A particle in a polyomino of 21 squares

· · A · · ·
B C D E F ·
G H I J K L
M N O P · ·
Q R S · · ·
T U · · · ·

A to U are unit squares. Bound the lowest eigenvalue λ of the continuum −∇² in the lettered region, with ψ = 0 on its walls. How much does λ rise when one square is removed?

Bounds, including those on each rise, are rounded outwards (lower ones down, upper ones up). Gaps and rises come from the printed bounds.

Enlarging the region lowers λ, so the enclosing 6×6 box gives λ ≥ π²(1/36 + 1/36) ≥ 0.5483. Rounding it into a disc of the same area 21 also lowers it (Faber–Krahn), so λ ≥ 2.4048²π/21 ≥ 0.8651. Along a wall-to-wall chord of length ℓ, the kinetic energy is at least π²/ℓ² per unit probability. Summed over the axis-parallel chords through a point, 1/ℓ² is 1/36 + 1/25 = 61/900 in G, H and I; 1/25 + 1/25 = 2/25 in B, C and D; 1/25 + 1/16 = 41/400 in M, N and O; 1/36 + 1/9 = 5/36 in J; 1/25 + 1/9 = 34/225 in E, Q, R and S; 1/16 + 1/9 = 25/144 in P; and no less in A, F, K, L, T and U. So λ ≥ 61π²/900 ≥ 0.6689.

The inscribed 4×3 rectangle BCDEGHIJMNOP gives λ ≤ 25π²/144 ≤ 1.714. A better trial state mixes the normalized ground states of four rectangles, each extended by zero: u₁ on BCDEGHIJMNOP (4×3, level 1.714), u₂ on BCDGHIMNOQRS (3×4, level 1.714), u₃ on BCDEFGHIJK (5×2, level 2.863) and u₄ on BCGHMNQRTU (2×5, level 2.863). Where they overlap, (∫uᵢuⱼ, ∫∇uᵢ·∇uⱼ) is (0.794, 0.980) for u₁u₂; (0.753, 1.13) for u₁u₃ and u₂u₄; (0.439, 0.445) for u₁u₄ and u₂u₃; (0.207, 0.165) for u₃u₄. These are rounded to the safe side, and ψ = 5u₁ + 5u₂ + u₃ + u₄ has ∫ψ² ≥ 115.954 and ∫|∇ψ|² ≤ 172.256, so λ ≤ 1.486.

Hersch's method gives each shared edge its own number p, and adds p∫ψ² over that edge to the energy on one side and −p∫ψ² on the other, which changes nothing in total. Each square then separates into intervals with these Robin coefficients at their ends (∞ at walls), and λ is at least the lowest square's level. The table gives each interval's two coefficients and its ground state, with rounded constants and coordinates measured within the square, and adds up the exact levels, each rounded down.

square | x ends: ground state | y ends: ground state | level ≥
A | (∞, ∞): sin(πx) | (−2.96, ∞): sinh(2.94(1−y)) | 9.869 − 8.665 = 1.204
B | (∞, −0.82): sin(0.722x) | (−0.78, ∞): sin(0.795(1−y)) | 0.520 + 0.631 = 1.151
C | (0.82, −0.3): sin(0.483x + 0.53) | (−0.67, ∞): sin(0.963(1−y)) | 0.232 + 0.927 = 1.159
D | (0.3, 0.61): cos(0.909x − 0.32) | (−0.6, 2.96): sin(0.569(1−y) + 0.19) | 0.827 + 0.323 = 1.150
E | (−0.61, 0.93): sinh(0.473(1−x) + 0.56) | (−0.49, ∞): sin(1.18(1−y)) | −0.224 + 1.382 = 1.158
F | (−0.93, ∞): sin(0.455(1−x)) | (−0.66, ∞): sin(0.976(1−y)) | 0.207 + 0.953 = 1.160
G | (∞, −0.8): sin(0.759x) | (−0.03, 0.78): cos(0.759y + 0.039) | 0.576 + 0.576 = 1.152
H | (0.8, −0.03): cos(0.767x − 0.81) | (0.02, 0.67): cos(0.753y − 0.027) | 0.588 + 0.567 = 1.155
I | (0.03, 0.52): cos(0.690x − 0.043) | (0.16, 0.6): cos(0.822y − 0.19) | 0.475 + 0.676 = 1.151
J | (−0.52, 1.61): sin(0.430(1−x) + 0.26) | (0.57, 0.49): cos(0.986y − 0.52) | 0.184 + 0.971 = 1.155
K | (−1.61, 2.96): sinh(1.57(1−x) + 0.59) | (∞, 0.66): sin(1.90y) | −2.458 + 3.626 = 1.168
L | (−2.96, ∞): sinh(2.94(1−x)) | (∞, ∞): sin(πy) | −8.665 + 9.869 = 1.204
M | (∞, −0.74): sin(0.861x) | (0.44, 0.03): cos(0.645y − 0.60) | 0.740 + 0.416 = 1.156
N | (0.74, 0.11): cos(0.847x − 0.72) | (0.55, −0.02): cos(0.663y − 0.69) | 0.717 + 0.439 = 1.156
O | (−0.11, 1.01): cos(0.775x + 0.14) | (1.07, −0.16): cos(0.749y − 0.96) | 0.600 + 0.561 = 1.161
P | (−1.01, ∞): sinh(0.173(1−x)) | (∞, −0.57): sin(1.09y) | −0.031 + 1.184 = 1.153
Q | (∞, −0.62): sin(1.03x) | (0.99, −0.44): sin(0.311y + 0.30) | 1.057 + 0.096 = 1.153
R | (0.62, 0.49): cos(1.01x − 0.55) | (1.68, −0.55): sin(0.386y + 0.23) | 1.011 + 0.149 = 1.160
S | (−0.49, ∞): sin(1.18(1−x)) | (∞, −1.07): sinh(0.461y) | 1.382 − 0.213 = 1.169
T | (∞, −0.59): sin(1.06x) | (∞, −0.99): sin(0.173y) | 1.133 + 0.029 = 1.162
U | (0.59, ∞): sin(1.88(1−x)) | (∞, −1.68): sinh(1.53y) | 3.517 − 2.339 = 1.178

Hence λ ≥ 1.150, set by D. Subdividing tightens this. Each row below uses the optimal p on its grid for the lower bound, and Rayleigh–Ritz with piecewise biquadratic functions for the upper one. Graded parts grow as 1:3:5:… from both ends.

parts per side | numbers p | functions | lower | upper | gap/upper | time
1 | 30 | 61 | 1.156 | 1.236 | 6.5% | 8 ms
2 equal | 144 | 289 | 1.188 | 1.229 | 3.3% | 20 ms
4 equal | 624 | 1249 | 1.206 | 1.226 | 1.6% | 60 ms
8 equal | 2592 | 5185 | 1.2158 | 1.2240 | 0.67% | 0.3 s
8 graded | 2592 | 5185 | 1.2190 | 1.2233 | 0.35% | 0.3 s
16 graded | 10560 | 21121 | 1.2219 | 1.2232 | 0.11% | 1.3 s

The certificate's 1.150 closes 80% of the gap between Faber–Krahn's 0.8651 and the upper bound 1.2232.

Removing a square can only raise λ. The same method encloses the new level, here for seven of the squares, favouring the well-occupied ones, beside the (uncertified) probability that each held before. Rises are measured from [1.2219, 1.2232].

removed | probability | lower | upper | rise
C | 4.2% | 1.603 | 1.608 | 31% to 32%
D, which cuts off A | 5.5% | 1.608 | 1.612 | 31% to 32%
G | 3.8% | 1.567 | 1.572 | 28% to 29%
H | 17% | 2.371 | 2.381 | 93% to 95%
I | 17% | 2.177 | 2.183 | 77% to 79%
N | 16% | 2.067 | 2.075 | 68% to 70%
O | 12% | 2.202 | 2.209 | 80% to 81%